12 repelling beads joined by 12 springs

Classical beads a to l move in three dimensions. Each of the springs ab, bc, cd, ch, de, df, dg, gh, gk, hi, hj, kl has the energy r²/2, and each of the 66 pairs of beads adds 1/r, r being their distance. Springs can cross. Enclose the lowest energy E₀.

Bounds are rounded outwards (lower ones down, upper ones up), the best c down, and energies in other dimensions up. Unless stated otherwise, gaps come from the printed bounds.

For any w > 0, 1/r ≥ m(w) − wr²/2 with m = (3/2)w^(1/3), and equality at w = 1/r³. Giving each pair a weight w leaves Σ m(w) plus a quadratic form in the positions, with the matrix Ω = L − L(w), where L is the springs' graph Laplacian and L(w) that of the weights. So Ω ⪰ 0 proves E₀ ≥ Σ m(w).

Equal weights. The degrees are 1, 2, 3, 4, 1, 1, 3, 4, 1, 1, 2, 1, and det(λ − L) = λ(λ − 1)²(λ − 2)(λ − 3)(λ² − 4λ + 1)(λ² − 5λ + 2)(λ³ − 8λ² + 13λ − 4). Its lowest nonzero root, 0.2679, must cover the eigenvalue 12w of L(w), so w = 0.02232 (rounded down) and E₀ ≥ 27.87.

Paths. There are 12, 18, 18, 15, 2, 1 pairs at graph distances D = 1, 2, 3, 4, 5, 6. Try w = c/D³. By Cauchy–Schwarz a pair's r² is at most D times the sum of r² along a shortest path, so it loads each spring there by c/D², shared equally among such paths. The loads, divided by c, are
cd ch dg gh: 1 + 4/4 + 6/9 + (11/2)/16 + 1/25 + (1/2)/36 = 3.0643
bc gk: 1 + 3/4 + 7/9 + 6/16 + 2/25 + 1/36 = 3.0106
de df hi hj: 1 + 3/4 + 3/9 + 4/16 = 2.3333
ab kl: 1 + 1/4 + 2/9 + 5/16 + 1/25 + 1/36 = 1.8525
Loads up to 1 keep Ω ⪰ 0, so c ≈ 0.3263. The unrounded c gives m ≈ 1.0327, 0.5164, 0.3442, 0.2582, 0.2065, 0.1721 and E₀ ≥ 32.34. Testing Ω directly allows c = 0.4204, for 35.19.

Free weights. E is convex in the Gram matrix of the beads, so its minimum in 11 dimensions is easy to find, and its unrounded distances give the best w, here rounded down.
pairs | D | r | w | m | r in 3D
ab kl | 1 | 1.202 | 0.575 | 1.2473 | 1.20
bc gk | 1 | 1.539 | 0.274 | 0.9743 | 1.54
cd ch dg gh | 1 | 1.559 | 0.263 | 0.9610 | 1.56
de df hi hj | 1 | 1.343 | 0.413 | 1.1171 | 1.34
ac gl | 2 | 2.741 | 0.0485 | 0.5470 | 2.74
bd bh dk hk | 2 | 2.845 | 0.0434 | 0.5271 | 2.85
ce cf ci cj eg fg gi gj | 2 | 2.550 | 0.0602 | 0.5879 | 2.55
cg | 2 | 2.141 | 0.101 | 0.6986 | 2.14
dh | 2 | 2.269 | 0.0856 | 0.6611 | 2.27
ef ij | 2 | 1.791 | 0.174 | 0.8374 | 1.79
ad ah dl hl | 3 | 3.977 | 0.0159 | 0.3772 | 3.98
be bf bi bj ek fk ik jk | 3 | 3.488 | 0.0235 | 0.4296 | 3.49
bg ck | 3 | 3.680 | 0.02 | 0.4072 | 3.68
di dj eh fh | 3 | 3.389 | 0.0256 | 0.4421 | 3.39
ae af ai aj el fl il jl | 4 | 4.459 | 0.0112 | 0.3356 | 4.46
ag cl | 4 | 4.882 | 0.00859 | 0.3072 | 4.88
bk | 4 | 5.219 | 0.00703 | 0.2873 | 5.22
ei ej fi fj | 4 | 4.453 | 0.0113 | 0.3366 | 4.27–4.63
ak bl | 5 | 6.421 | 0.00377 | 0.2335 | 6.42
al | 6 | 7.623 | 0.00225 | 0.1966 | 7.62
Ω has the diagonal 0.285, 0.939, 1.781, 2.393, 0.175, 0.175, 1.781, 2.393, 0.175, 0.175, 0.939, 0.285, and exact elimination finds only the positive pivots 0.285, 0.306, 0.377, 1.43, 0.02, 0.002, 0.630, 0.250, 0.001, 0.001, 0.02. So E₀ ≥ 36.820. Weights of 14 digits (0.02 s) give 36.8468, and with the best of 150 descents in 3D,
36.8468 ≤ E₀ ≤ 36.8491.

Relative to the upper bound, the gap is 24% with equal weights, 12% with paths, 4.5% with the best c and 0.0062% with free weights. The relaxed optimum spans 4 dimensions (numerically), with Σx² = 45.0, 20.8, 1.60, 1.60 along its principal axes. The trial has Σx² = 44.9, 20.8, 3.19. Of the gap, from unrounded values, under 0.1% is the quadratic form Ω, and the tangents lose over 99.9%, led by the row of ei (99.3%). The best energies found in 1D (52.3408) and in 2D (37.1188) obey the same bound.